Weighted clusters for the spin-1 bilinear-biquadratic model on the kagome lattice with bonds across the hexagons, J = (1, 0.8), b = −0.5

Spins 1 sit on the infinite kagome lattice with bonds across the hexagons. Its 2D cell has three sites (A1 to A3), and A2(0,1) is A2 shifted by (0,1) cells. Each cell's nine bonds form two symmetry classes:
class 1, J₁ = 1: A1–A2, A1–A2(0,1), A1–A3, A1–A3(−1,1), A2–A3, A2–A3(−1,0) (making a connected net)
class 2, J₂ = 0.8: A1–A1(1,0), A2–A2(1,−1), A3–A3(0,1) (diameters of the hexagons, making chains)
H = Σ J [Sᵢ·Sⱼ + b (Sᵢ·Sⱼ)²] counts each bond once, with b = −0.5 and ħ = 1. Bound the ground-state energy per site, e.

Bounds are rounded outwards (lower ones down, upper ones up). Gaps and percentages come from the printed numbers.

Let c₁, c₂ be the means of ⟨S·S⟩ over each class and q₁, q₂ those of ⟨(S·S)²⟩ over each class. Then e = 2c₁ + 0.8 c₂ − q₁ − 0.4 q₂. One bond has S·S = −2, −1, 1 at total spin 0, 1, 2, with levels −4, −1.5, 0.5 in class 1; −3.2, −1.2, 0.4 in class 2. Term by term, e ≥ −2 × 4 − 3.2 = −11.2000.

Any state bounds e from above. These repeat a unit along the given cell vectors, perhaps with commuting or disjoint gates on top, so that interval arithmetic can evaluate them on the infinite lattice.
optimized unit | repeated by | e ≤
twelve unentangled spins | (2,0) (0,2) | −4.1642
one 10-site and one 2-site cluster | (2,0) (0,2) | −4.3678
one 10-site, one 9-site and one 5-site cluster joined by seven 3-site gates | (2,0) (2,−4) | −4.4615

For Anderson's cluster bound, spread one cell's total couplings, 6 for c₁, 2.4 for c₂, −3 for q₁ and −1.2 for q₂, over the matching terms in a cluster, to make an operator W. Averaged over its symmetry copies, ⟨W⟩ = 3e in the ground state, so e ≥ λ/3 for its lowest eigenvalue λ. The weights can be tuned, and other terms added with weights that cancel over equivalent places, since neither changes that average. These are six of 36 clusters tried with tuned weights, each the best trade-off of bound and simplicity in its size range, except III, picked as a weaker contrast:
I, a square: A1, A2, A3(−1,0), A1(−1,0)
II, a class-1 bond with one of its nine neighbours and two further sites: A1, A2, A3, A3(0,1), A3(0,−1)
III, a square with two of its twelve neighbours: A1, A3, A3(0,1), A1(1,0), A2(1,0), A2(0,1)
IV, A1 with its six neighbours: A1, A1(1,0), A1(−1,0), A2, A3, A2(0,1), A3(−1,1)
V, A1 with its six neighbours and one further site: A1, A2, A3, A2(0,1), A3(−1,1), A1(−1,0), A2(−1,1), A1(1,0)
VI, A1 with its six neighbours and two further sites: A1, A2, A3, A2(0,1), A3(−1,1), A1(−1,0), A2(−1,1), A1(1,0), A2(1,0)

The table has certified lower bounds on e, with the number of free weights in brackets. The gap is from a row's best bound to the best trial state's energy, relative to 2.5948, that state's depth below the infinite-temperature energy −28/15.
cluster | sites | bonds by class | equal weights | tuned weights | added pair terms | added four-site terms | gap | seconds
I | 4 | 3+1 | −8.1182 | −8.1079 (2) | none free | none free | 141% | 0.1
II | 5 | 3+2 | −5.9669 | −5.3765 (2) | none free | none free | 35% | 0.2
III | 6 | 6+3 | −7.1974 | none free | none free | none free | 105% | 0.1
IV | 7 | 6+2 | −5.9227 | −5.0485 (2) | −5.0485 (4) | none free | 23% | 0.3
V | 8 | 8+3 | −5.7598 | −5.0444 (18) | −5.0092 (42) | −4.9744 (138) | 20% | 32
VI | 9 | 10+4 | −5.7474 | −5.0407 (10) | −4.9962 (24) | not run | 21% | 5
On V, tuned weights close 55% of the gap from −5.7598, added pair terms 2.7% and added four-site terms 2.7%. The 5 sites of II beat the 6 of III by 1.8209.

Number the sites of IV from 1 to 7. Each row's terms share its weight evenly.
for | terms | equal weight | mean in a ground state of that W | tuned weight
c₁ | 1–4, 1–5, 1–6, 1–7 | 4 | −0.015 | 4.02
c₁ | 4–5, 6–7 | 2 | −1.968 | 1.98
c₂ | 1–2, 1–3 | 2.4 | −1.418 | 2.4
q₁ | 1–4, 1–5, 1–6, 1–7 | −2 | 1.496 | −3.12
q₁ | 4–5, 6–7 | −1 | 3.967 | 0.12
q₂ | 1–2, 1–3 | −1.2 | 2.840 | −1.2
Equal weights let c₁ be −1.968 on 4–5 but −0.015 on the equivalent 1–4. Tuning gives these two terms the weights 0.99 and 1.0, and both means become −0.601 in a mixture of the tuned W's lowest states. For total Sᶻ = 2, 3, 4, 5, 6, W's lowest levels are −15.1506, −15.1506, −15.1506, −15.0444, −3.2993, and no other sector goes below the least of them. With these rounded weights, interval Cholesky factorization proves W ≥ −15.1506, so e ≥ −5.0502. The table's −5.0485 comes from a separate certificate, with the weights tuned to seven decimals.

The best lower bound is the table's entry for V with added four-site terms, whose certificate isn't printed. So −4.9744 ≤ e ≤ −4.4615, which is 0.2973 to 0.8102 below the unentangled state's −4.1642. Diagonalizing 9 sites with periods (1,1) (1,−2) gives an uncertified −4.3787, which the upper bound rules out for the infinite lattice.
uncertified mean | optimum of cluster V | best trial state | difference × coefficient in e
c₁ | −0.5766 | −0.5788 | −0.0044
c₂ | −1.1741 | −1.0074 | 0.1334
q₁ | 1.9126 | 1.6755 | 0.2371
q₂ | 2.4232 | 2.0565 | 0.1467
The last column adds up to 0.5128, which differs from cluster V's gap of 0.5129 owing to rounding.

Retuning cluster V, without added terms, at other values of b gives these bounds, beside its uncertified means:
b | e ≥ | c₁ | c₂ | q₁ | q₂
−1.1 | −8.6131 | −0.56 | −0.96 | 2.11 | 2.37
−0.9 | −7.4001 | −0.58 | −1.04 | 2.05 | 2.40
−0.7 | −6.2084 | −0.59 | −1.13 | 1.98 | 2.43
−0.3 | −3.9160 | −0.62 | −1.28 | 1.79 | 2.44
−0.1 | −2.8332 | −0.64 | −1.29 | 1.68 | 2.38
0.3 | −0.8768 | −0.70 | −1.04 | 1.46 | 1.98
Used as a trial state at another b, the original ground state has energy e + (2q₁ + 0.8 q₂)(b + 0.5), which can't be below that row's bound. Since e ≤ −4.4615, b = 0.3 gives 2q₁ + 0.8 q₂ ≥ (−0.8768 + 4.4615)/0.8 ≥ 4.480 and b = −1.1 gives 2q₁ + 0.8 q₂ ≤ (−8.6131 + 4.4615)/(−0.6) ≤ 6.920.